Anticommutation bounds for the Kitaev model in a field on a 12-site fragment of the honeycomb lattice

With Pauli matrices X, Y, Z on 12 sites, H is the sum of
−2XᵢXⱼ on i–j = 4–7, 6–8, 9–10
−2YᵢYⱼ on i–j = 1–3, 2–4, 6–7, 8–11, 9–12
−2ZᵢZⱼ on i–j = 1–2, 3–6, 4–5, 7–9, 11–12
−Zᵢ on every site
Bound its lowest eigenvalue E₀.

Bounds, including those on the stars' eigenvalues, are rounded outwards (lower ones down, upper ones up). Percentages come from the printed bounds.

The 25 terms alone give E₀ ≥ −13×2 − 12×1 = −38. If strings P anticommute in pairs, (Σ cP)² = Σ c². Split H into such groups, and add up their minima:
  −2X₄X₇ − 2Y₂Y₄ − 2Z₄Z₅ ≥ −√12
  −2X₆X₈ − 2Y₆Y₇ − 2Z₃Z₆ ≥ −√12
  −2X₉X₁₀ − 2Y₉Y₁₂ − 2Z₇Z₉ ≥ −√12
  −2Y₁Y₃ − 2Z₁Z₂ ≥ −√8
  −2Y₈Y₁₁ − 2Z₁₁Z₁₂ ≥ −√8
  the 12 terms left, one by one, ≥ −12
So E₀ ≥ −3×√12 − 2×√8 − 12×1 ≥ −28.050.

Halving some terms between two groups does better:
  −X₄X₇ − Y₂Y₄ − 2Z₄Z₅ ≥ −√6
  −X₄X₇ − Y₆Y₇ − Z₇ ≥ −√3
  −X₆X₈ − Y₆Y₇ − 2Z₃Z₆ ≥ −√6
  −X₆X₈ − Y₈Y₁₁ − Z₈ ≥ −√3
  −X₉X₁₀ − Y₉Y₁₂ − 2Z₇Z₉ ≥ −√6
  −X₉X₁₀ − Y₉Y₁₂ − Z₉ ≥ −√3
  −Y₁Y₃ − 2Z₁Z₂ ≥ −√5
  −Y₁Y₃ − Z₃ ≥ −√2
  −Y₂Y₄ − Z₂ ≥ −√2
  −Y₈Y₁₁ − 2Z₁₁Z₁₂ ≥ −√5
  the 7 terms left, one by one, ≥ −7
So E₀ ≥ −3×√6 − 3×√3 − 2×√5 − 2×√2 − 7×1 ≥ −26.846.

Or split H into stars, each with the field on a site and half of each of its bonds. Their lowest eigenvalues are at least −2.237 for {1,2,3,11,12}, −2.45 for {4,6,7,9}, −2 for {5}, −1.733 for {8} and −1.415 for {10}, so E₀ ≥ −26.133.

From above, take a stabilizer state with Z₁ = Z₂ = Z₃ = Z₄ = Z₅ = Z₆ = Z₇ = Z₈ = Z₉ = Z₁₀ = Z₁₁ = Z₁₂ = +1. Then Z₁Z₂ = Z₁·Z₂ = +1, Z₃Z₆ = Z₃·Z₆ = +1, Z₄Z₅ = Z₄·Z₅ = +1, Z₇Z₉ = Z₇·Z₉ = +1 and Z₁₁Z₁₂ = Z₁₁·Z₁₂ = +1. The other 8 terms average 0, as each anticommutes with one of these (X₄X₇ with Z₄, X₆X₈ with Z₆, X₉X₁₀ with Z₉, Y₁Y₃ with Z₁, Y₂Y₄ with Z₂, Y₆Y₇ with Z₆, Y₈Y₁₁ with Z₈, Y₉Y₁₂ with Z₉). So E₀ ≤ −5×2 − 12×1 = −22.

A Lanczos vector on 4096 states certifies E₀ ≤ −25.00300. Relative to that upper bound, the groups are 7.4% off, the stars 4.5% and the stabilizer state 12%. A moment bound minimizes ⟨H⟩ requiring only ⟨O†O⟩ ≥ 0, for O in the span of 1 and:
  the 36 single Paulis (116 moments after symmetry): E₀ ≥ −28.360, 13% off
  the 25 terms, knowing only which anticommute (Lovász): E₀ ≥ −25.650, 2.6% off
  the terms, with their true products (276 moments): E₀ ≥ −25.284, 1.1% off
  + all strings on a site or bond (1032 moments, 0.8 s): E₀ ≥ −25.019, 0.064% off
  + products of touching terms (1308 moments, 1 s): E₀ ≥ −25.0061, 0.012% off

Uncertified means of each type of term:
term | Lovász | last relaxation | a ground state
XX | 0.410 | 0.384 | 0.383
YY | 0.425 | 0.341 | 0.340
ZZ | 0.847 | 0.845 | 0.845
Z | 0.873 | 0.903 | 0.904